Zero-point energy of HSBr with the exact kinetic energy

In HSBr, let ρ₁ and ρ₂ be the vectors from the central S to H and Br, in units of 1.344 and 2.216 Å, and θ the angle between them. Put uᵢ = 1/|ρᵢ|, zᵢ = 1 − uᵢ and d = cos θ + 0.096. With the commonest isotopes and the centre of mass removed, in cm⁻¹,

H = −9.26∇₁² − 0.0435∇₂² − (0.5403∇₁ + 0.3277∇₂)² + V₁ + V₂ + (9.26u₁² + 0.0435u₂²)(2120d² − 360d³) + W,
V₁ = 186000z₁² − 47000z₁³ + 20000z₁⁶,
V₂ = 287000z₂² − 472000z₂³ + 40000000z₂⁶,
W = −2200z₁z₂ + 6600z₁u₁d − 25000z₂u₁d.

The potential was fitted to B3LYP/def2-TZVPP gradients near equilibrium, except for the sixth powers, which were added to keep each Vᵢ above most of its quadratic term. The rounded numbers define H. Bound the lowest of its levels E₀ ≤ E₁ ≤ … with zero angular momentum. All claims are about this model, not about experiment.

Bounds, including any figure marked "at least", are rounded outwards (lower ones down, upper ones up), and the coefficients of inequalities in the safe direction. Gaps and percentages come from the printed bounds.

Three steps lead to a solvable operator below H. The term with the sum of gradients is the central S atom's kinetic energy, which is nonnegative and is dropped. By Sturm's theorem V₁ ≥ 156000z₁² and V₂ ≥ 236000z₂². And completing squares, −2200z₁z₂ ≥ −260z₁² − 4660z₂², 6600z₁u₁d ≥ −5890z₁² − 200·9.26u₁²d² and −25000z₂u₁d ≥ −84400z₂² − 200·9.26u₁²d²; the bend on the other bond is lowered by the same 400d², to match.

At zero angular momentum ψ depends only on the lengths ρᵢ and on c = cos θ, and on ρ₁ρ₂ψ each −∇ᵢ² acts as −∂²/∂ρᵢ² + uᵢ²L², with L² = −∂_c(1 − c²)∂_c. What is left therefore separates, since both bonds see the same angular operator L² + 1720d² − 360d³. Its lowest levels λ are at least 40.49 and 121.9, as found in Legendre polynomials with the potential among high degrees replaced by its minimum.

Each bond is then a Kratzer problem k(−∂²/∂ρ² + λu²) + Dz², with levels D(1 − g/n²) for g = D/k and n = v + ½ + √(g + λ + ¼), v = 0, 1, …. For S–H, k = 9.26 and D = 156000 − 260 − 5890 = 149850, so g ≈ 16182.5 and the lowest has n − √g ≈ 0.660028 and an energy of at least 1542.96. For S–Br, k = 0.0435 and D = 236000 − 4660 − 84400 = 146940, so g ≈ 3377930 and the lowest has n − √g ≈ 0.511083 and an energy of at least 81.68. Adding the two bonds' energies at the same λ, for quanta (v₁, v₂, angular), gives E₀ ≥ 1624.64 from (0, 0, 0), E₁ ≥ 1784.28 from (0, 1, 0), E₂ ≥ 1943.65 from (0, 2, 0) and E₃ ≥ 2102.77 from (0, 3, 0) (100 ms).

That bound on E₀ is 324 under the best upper bound below, or 17% of E₀. In the best trial state below (uncertified), the central atom's kinetic energy accounts for 98 of it, the lowered stretching curves for 124 and the cross terms for 88; the other 14 is gained by relaxing the state.

Temple's inequality needs a bound on E₁ above E₀ ≈ 1949.1, and 1784.28 is below it. Call the separable operator H₀. The levels of H₀ + t(H − H₀) rise with t, so a lower bound at one t holds at all larger t, and for H. If at some t a level's Ritz value is under the known bound on the next, Lehmann's method bounds that level and all lower ones from below. Starting from the separable state (0, 3, 0), with 520 functions (30 s):

t | known | Ritz value of the level beneath, at this t | new bounds
0.16 | E₃ ≥ 2102.77 | 2082.7 | E₂ ≥ 2082.7
0.48 | E₂ ≥ 2082.7 | 2066.8 | E₁ ≥ 2066.7

Now take ρ₁^140.5 exp(−140ρ₁) ρ₂^1380.2 exp(−1379ρ₂) (1 − cos θ)^25(1 + cos θ)^20 times a polynomial in ρ₁, ρ₂ and cos θ. All integrals are rational multiples of its norm (4.3 s). The Ritz energy ε is an upper bound, and with E₁ ≥ 2066.7 and the variance σ², Temple's lower bound is ε − σ²/(2066.7 − ε), provided that the denominator is positive.

degree | functions | ε | σ² | Temple's bound | gap/E₀
0 | 1 | 1961 | 14480 | 1824 | 7.0%
2 | 10 | 1950 | 1351 | 1937 | 0.67%
4 | 35 | 1949.13 | 41.20 | 1948.77 | 0.018%
6 | 84 | 1949.118 | 1.955 | 1949.100 | 0.00092%
8 | 165 | 1949.1170 | 0.1474 | 1949.1157 | 6.7×10⁻⁵%
10 | 286 | 1949.11695 | 0.01579 | 1949.11681 | 7.2×10⁻⁶%

So 1949.11681 ≤ E₀ ≤ 1949.11695 for HSBr. The harmonic frequencies of this H are 2667.4, 863.7 and 409.2, and half their sum, 1970.15, is too high by at least 20. The best state has ⟨z₁⟩ = 0.0107, ⟨z₂⟩ = 0.00175 and ⟨d⟩ = 0.0017, uncertified.

Gaps and ratios use the printed bounds unless stated. Intermediate decimals and uncertified values are each rounded from full precision, but the half sum and the gain from relaxing use the printed ones. The final lower bound is the row of degree 10.